Lowest level of a quantum-well structure with 250 meV barriers

In this cross-section the outer rectangles reach to infinity. The inner columns are 4, 4 and 8 nm wide, and the inner rows, from the top, 8, 8 and 6 nm high.

  1   [2]   3    4    5
  6   [7]  [8]  [9]  10
[11] [12] [13] [14]  15
 16   17  [18] [19]  20
 21   22  [23]  24   25

Brackets mark the well material, with V = 0 and effective mass m = 0.067. Elsewhere V = 250 meV and m = 0.092. Bound the lowest level E of −∇·c∇ + V in the plane, where c = (38.1/m) meV·nm², and its binding energy below the continuum of the quantum wells. Then bound the probabilities of some well-occupied rectangles.

Bounds, including those on the binding energy and probabilities, are rounded outwards (lower ones down, upper ones up). Gaps, binding energies and the probabilities' ranges come from the printed bounds.

In meV and nm, c = 568.7 in the well and 414.1 outside. Motion along any one column or row costs at least that line's one-dimensional lowest level ε.

line | well widths | ε ≥
column 1, 6, 11, 16, 21 | 8 nm | 41.9
column 2, 7, 12, 17, 22 | unbounded | 0
column 3, 8, 13, 18, 23 | unbounded | 0
column 4, 9, 14, 19, 24 | 22 nm | 8.6
column 5, 10, 15, 20, 25 | no well | 250
row 1, 2, 3, 4, 5 | 4 nm | 96.2
row 6, 7, 8, 9, 10 | 16 nm | 14.6
row 11, 12, 13, 14, 15 | unbounded | 0
row 16, 17, 18, 19, 20 | 12 nm | 23.2
row 21, 22, 23, 24, 25 | 4 nm | 96.2

The outermost lines put the continuum's edge between 41.9496 and 41.9497. With ε as the potential along the other axis, and the smaller c throughout, the adiabatic bound is E ≥ 12.6 by columns and 12.5 by rows. Hard walls around a 16×16 nm rectangle give E ≤ 568.7×π²/128 ≤ 43.9, too high to show binding.

Hersch's method gives each shared border its own number p, and adds p∫ψ² over that border to the energy on one side and −p∫ψ² on the other, which changes nothing in total. Each rectangle then separates into intervals with these Robin coefficients at their ends (c∂ψ/∂n + pψ = 0), and E is at least the lowest rectangle's level. The table gives each interval's two coefficients and its ground state, with rounded constants and coordinates measured within the rectangle, and adds up the exact levels, each rounded down.

rectangle | x ends: ground state | y ends: ground state | level ≥
1 | (open, −306): exp(0.739x) | (−14, open): exp(−0.0338y) | 250 − 226.2 − 0.5 = 23.3
2 | (306, 96): sin(0.357x + 0.59) | (−168, open): exp(−0.295y) | 72.3 − 49.7 = 22.6
3 | (−96, −8): cosh(0.290(4−x) − 0.067) | (−282, open): exp(−0.681y) | 250 − 34.9 − 192.1 = 23.0
4 | (8, 224): sin(0.172(8−x) + 0.31) | (−314, open): exp(−0.758y) | 250 + 12.2 − 238.1 = 24.1
5 | (−224, open): exp(−0.541x) | (−210, open): exp(−0.507y) | 250 − 121.2 − 106.5 = 22.3
6 | (open, −248): exp(0.599x) | (−180, 14): cosh(0.435(8−y) + 0.078) | 250 − 148.6 − 78.5 = 22.9
7 | (248, −44): sin(0.193x + 0.42) | (−44, 168): sin(0.0526(8−y) + 0.18) | 21.2 + 1.5 = 22.7
8 | (44, 10): cos(0.149x − 0.48) | (−20, 282): sin(0.131(8−y) + 0.26) | 12.6 + 9.8 = 22.4
9 | (−10, 310): sin(0.148(8−x) + 0.27) | (−22, 314): sin(0.131(8−y) + 0.23) | 12.5 + 9.8 = 22.3
10 | (−310, open): exp(−0.749x) | (−18, 210): sin(0.124(8−y) + 0.24) | 250 − 232.1 + 6.3 = 24.2
11 | (open, −88): exp(0.155x) | (304, 180): sin(0.253y + 0.44) | −13.7 + 36.4 = 22.7
12 | (88, −48): sin(0.0643x + 0.39) | (216, 44): sin(0.188y + 0.46) | 2.3 + 20.0 = 22.3
13 | (48, 4): cos(0.144x − 0.53) | (84, 20): cos(0.135y − 0.83) | 11.8 + 10.4 = 22.2
14 | (−4, 310): sin(0.156(8−x) + 0.28) | (56, 22): cos(0.123y − 0.68) | 13.8 + 8.5 = 22.3
15 | (−310, open): exp(−0.749x) | (36, 18): cos(0.121y − 0.62) | 250 − 232.1 + 6.0 = 23.9
16 | (open, −30): exp(0.0724x) | (160, −304): cosh(0.734y + 0.58) | 250 − 2.2 − 223.2 = 24.6
17 | (30, −212): cosh(0.524x + 0.14) | (32, −216): cosh(0.523y + 0.15) | 250 − 113.7 − 113.3 = 23.0
18 | (212, −10): sin(0.234x + 0.56) | (168, −84): sinh(0.122y + 0.44) | 31.1 − 8.5 = 22.6
19 | (10, 310): sin(0.171(8−x) + 0.30) | (292, −56): sin(0.100y + 0.19) | 16.6 + 5.7 = 22.3
20 | (−310, open): exp(−0.749x) | (264, −36): sin(0.130y + 0.20) | 250 − 232.1 + 7.0 = 24.9
21 | (open, −262): exp(0.633x) | (open, −160): exp(0.386y) | 250 − 165.8 − 61.9 = 22.3
22 | (262, −304): cosh(0.734x + 1.3) | (open, −32): exp(0.0773y) | 250 − 223.4 − 2.5 = 24.1
23 | (304, 96): sin(0.356x + 0.59) | (open, −168): exp(0.295y) | 72.2 − 49.7 = 22.5
24 | (−96, 154): sinh(0.229(8−x) + 0.72) | (open, −292): exp(0.705y) | 250 − 21.8 − 205.9 = 22.3
25 | (−154, open): exp(−0.372x) | (open, −264): exp(0.637y) | 250 − 57.3 − 168.3 = 24.4

Hence E ≥ 22.2, set by rectangle 13. Subdividing tightens this. Each row below uses the optimal p on its grid for the lower bound, and Rayleigh–Ritz with piecewise biquadratic functions for the upper one. Those end in exponential tails.

parts per inner side | per open side | numbers p | lower | upper | gap/binding | time
1 | 1 | 40 | 22.44 | 23.98 | 8.1% | 9 ms
2 | 2 | 180 | 22.74 | 23.02 | 1.5% | 30 ms
4 | 4 | 760 | 22.865 | 22.928 | 0.33% | 80 ms
8 | 8 | 3120 | 22.904 | 22.921 | 0.089% | 0.6 s
16 | 17 | 13284 | 22.9155 | 22.9195 | 0.021% | 3.6 s

It binds by 19.0301 to 19.0342 meV (the table divides by the first), where the adiabatic bound allows 29.4 and the certificate 19.8.

Add a potential ±v where the ground state has probability P. As a trial state it gives E(±v) ≤ E ± vP, so with E ≤ 22.9195, Hersch's lower bounds on E(+v) and E(−v) confine P.

place | v | E(+v) ≥ | E(−v) ≥ | proved range of P | best trial state
14 | 2 | 23.4048 | 22.3831 | 24.2% to 26.9% | 25.6%
13 | 2 | 23.2862 | 22.5142 | 18.3% to 20.3% | 19.3%
9 | 2 | 23.1743 | 22.6195 | 12.7% to 15.0% | 13.9%
8 | 2 | 23.1241 | 22.6768 | 10.2% to 12.2% | 11.2%
the barrier | 5 | 22.9915 | 22.8153 | 1.4% to 2.1% | 1.8%